Moment hierarchy for the spin-1/2 XY model in a field on the doubly decorated honeycomb lattice, J = (1, 1), h = 0.8

Spins 1/2 with Pauli matrices X, Y, Z sit on the infinite honeycomb lattice with two extra sites in a row on every bond. Its 2D cell has eight sites (A1, A2, B1 to B6), and B6(−1,0) is B6 shifted by (−1,0) cells. Each cell's nine bonds form two symmetry classes:
class 1, J₁ = 1: A1–B1, A1–B2, A1–B3, A2–B4, A2–B5, A2–B6 (making three-arm stars)
class 2, J₂ = 1: B1–B4, B2–B6(−1,0), B3–B5(0,−1) (making dimers)
H = Σ J (XᵢXⱼ + YᵢYⱼ) − h Σ Zᵢ counts each bond once, with h = 0.8. Bound the ground-state energy per site, e.

Bounds and proved ranges are rounded outwards (lower ends down, upper ends up). Gaps and percentages come from the printed numbers.

Let t₁, t₂ be the means of ⟨XX + YY⟩ over each class and m(A), m(B) those of ⟨Z⟩ over each letter's sites. Then e = 0.75 t₁ + 0.375 t₂ − 0.2 m(A) − 0.6 m(B). Averaged over spin rotations about z, a bond has ⟨XX⟩ = ⟨YY⟩ = t/2. Squares give a first bound. Products are symmetrized, so that anticommuting strings cancel, and a string outside H is bounded by ±1.
Call A1 site 0 and B1, B2, B3 sites 1 to 3, with T₁ = X₀X₁+X₀X₂+X₀X₃+Y₀Y₁+Y₀Y₂+Y₀Y₃ and T₂ = Z₀. For V = −3.33 − 0.65 T₁ + T₂,
  0 ≤ V² = 11.0889 + 4.329 T₁ − 6.66 T₂ + 0.4225 T₁² − 1.3 T₁T₂ + T₂².
On average T₁ = 3t₁, T₂ = m(A), T₁² ≤ 24, T₁T₂ = 0 and T₂² = 1, so 12.987 t₁ − 6.66 m(A) ≥ −22.2289.
Call B1 site 0 and A1, B4 sites 1 to 2, with T₁ = X₀X₁+Y₀Y₁, T₂ = X₀X₂+Y₀Y₂ and T₃ = Z₀. For V = −2.35 − 0.6 T₁ − 0.62 T₂ + T₃,
  0 ≤ V² = 5.5225 + 2.82 T₁ + 2.914 T₂ − 4.7 T₃ + 0.36 T₁² + 0.744 T₁T₂ − 1.2 T₁T₃ + 0.3844 T₂² − 1.24 T₂T₃ + T₃².
On average T₁ = t₁, T₂ = t₂, T₃ = m(B), T₁² ≤ 4, T₁T₂ ≤ 2, T₁T₃ = 0, T₂² ≤ 4, T₂T₃ = 0 and T₃² = 1, so 2.82 t₁ + 2.914 t₂ − 4.7 m(B) ≥ −10.9881.
Multiplying by 0.03003 and 6/47 and adding gives e ≥ −2.07028 + R, with the remainder R = 0.0000004 t₁ + 0.003 t₂ − 0.0000002 m(A) (rounded away from zero). Since t₁ ≥ −2, t₂ ≥ −2 and m(A) ≤ 1, R ≥ −0.00601. So e ≥ −2.0763.

Any state bounds e from above. These repeat a unit along the given cell vectors, perhaps with commuting or disjoint gates on top, so that interval arithmetic can evaluate them on the infinite lattice.
optimized unit | repeated by | e ≤
eight unentangled spins | (1,0) (0,1) | −1.2709
eight spins with 9 commuting gates exp(−iθSᶻSᶻ), one a bond, in local axes | (1,0) (0,1) | −1.4162
one 16-site cluster | (1,0) (1,−2) | −1.4223
one 16-site and one 8-site cluster joined by four 4-site gates | (1,1) (1,−2) | −1.4553

The matrix ⟨P†Q⟩ over any list of operators is positive semidefinite in every state. A ground state averaged over symmetries keeps its energy, so entries can be equated under translations and 12 point operations, and many vanish or coincide by spin symmetries and time reversal. Optimizing over the remaining entries, or moments, is a semidefinite program, whose dual certificate is verified in interval arithmetic. Lists are centred on A1 and B1, with 1 included, and reach is the sum of an operator's sites' distances from the centre, in bonds. For example, with A1, B1, B2, B3 as sites 0 to 3, the matrix's real part includes
P \ Q | X₀ | X₁ | X₂ | iZ₀Y₂ | iZ₀Y₃
X₀ | 1 | (1/2)t₁ | (1/2)t₁ | (1/2)t₁ | (1/2)t₁
X₁ | (1/2)t₁ | 1 | ⟨X₁X₂⟩ | 0 | 0
X₂ | (1/2)t₁ | ⟨X₁X₂⟩ | 1 | −⟨Z₀Z₂⟩ | 0
iZ₀Y₂ | (1/2)t₁ | 0 | −⟨Z₀Z₂⟩ | 1 | ⟨X₁X₂⟩
iZ₀Y₃ | (1/2)t₁ | 0 | 0 | ⟨X₁X₂⟩ | 1

rung | operators added (how many at each centre) | moments | e ≥ | relative gap to −1.4553 | uncertified t₁, t₂, m(A), m(B) | seconds
1 | X, Y, Z to reach 1 (12+9); H's own bond strings to reach 1 (6+4) | 13 | −1.7289 | 19% | −1.29, −1.41, 0.27, 0.30 | <0.1
2 | X, Y, Z to reach 6 (84+84); H's own bond strings to reach 9 (42+38) | 224 | −1.7289 | 19% | −1.29, −1.41, 0.27, 0.30 | 0.2
3 | other Pauli strings on bonds to reach 5 (63+63) | 439 | −1.5124 | 3.9% | −1.13, −1.26, 0.19, 0.27 | 0.5
4 | products of spins two steps apart to reach 2 (54+36) | 703 | −1.4964 | 2.8% | −1.11, −1.26, 0.18, 0.26 | 1
5 | three-spin products to reach 3 (162+108) | 1304 | −1.4874 | 2.2% | −1.10, −1.24, 0.18, 0.26 | 3
6 | X, Y, Z to reach 8 (156+144); H's own bond strings to reach 13 (78+70); other Pauli strings on bonds to reach 9 (147+133); products of spins two steps apart to reach 4 (81+81); three-spin products to reach 6 (243+243) | 4496 | −1.4788 | 1.6% | −1.10, −1.23, 0.18, 0.27 | 35
Three-spin products live on connected triples.

Starting from rung 5's −1.4874, each group of operators is either dropped or extended by one shell, and the extensions' gains were used to choose rung 6:
operators | e ≥ if dropped | next reach (how many) | moments | e ≥ if extended
X, Y, Z | −1.4995 | 7 (120+108) | 1556 | −1.4856
H's own bond strings | −1.4883 | 11 (54+54) | 1445 | −1.4870
other Pauli strings on bonds | −1.4982 | 7 (105+91) | 1592 | −1.4849
products of spins two steps apart | −1.4900 | 4 (81+81) | 1672 | −1.4864
three-spin products | −1.4964 | 5 (162+135) | 1440 | −1.4872
Dropping X, Y, Z costs most, 0.0121 or 38% of that rung's gap. Of the extensions that were run, that of other Pauli strings on bonds gains most, 0.0025 or 7.8% of that rung's gap.

Rung 6 raises the −2.0763 worked out above to −1.4788, with a separate certificate that isn't printed. So −1.4788 ≤ e ≤ −1.4553, which is 0.1844 to 0.2079 below the unentangled state's −1.2709. Diagonalizing 16 sites with periods (1,0) (1,−2) gives an uncertified −1.4835, which the lower bound rules out for the infinite lattice. Minimizing and maximizing a mean under rung 5 and e ≤ −1.4553 bounds it too.
symmetry-averaged mean | rung 6, uncertified | best trial state | proved range
t₁ | −1.095 | −1.083 | −1.219 to −0.916
t₂ | −1.227 | −1.158 | −1.567 to −0.796
m(A) | 0.181 | 0.181 | not run
m(B) | 0.268 | 0.288 | 0.073 to 0.488
XX on A1–B4 (2 steps) | 0.416 | not run | 0.299 to 0.504
XX on A1–A2 (3 steps) | −0.347 | not run | −0.527 to −0.120
XX on A1–B5 (4 steps) | 0.329 | not run | 0.069 to 0.484

At other values of h, rung 5 and a state with commuting gates, its repeating unit and angles chosen afresh for each row, give these bounds, beside the rung's uncertified means:
h | e ≥ | e ≤ | relative gap | t₁ | t₂ | m(A) | m(B) | XX on A1–B4
0.2 | −1.4011 | −1.3222 | 6.0% | −1.14 | −1.42 | 0.05 | 0.06 | 0.43
0.4 | −1.4182 | −1.3404 | 5.8% | −1.13 | −1.40 | 0.10 | 0.12 | 0.43
0.6 | −1.4464 | −1.3715 | 5.5% | −1.12 | −1.35 | 0.14 | 0.18 | 0.43
1 | −1.5444 | −1.4756 | 4.7% | −1.09 | −1.07 | 0.21 | 0.37 | 0.40
1.2 | −1.6191 | −1.5507 | 4.4% | −1.05 | −0.89 | 0.24 | 0.47 | 0.38
1.6 | −1.8125 | −1.7522 | 3.4% | −0.93 | −0.68 | 0.34 | 0.61 | 0.34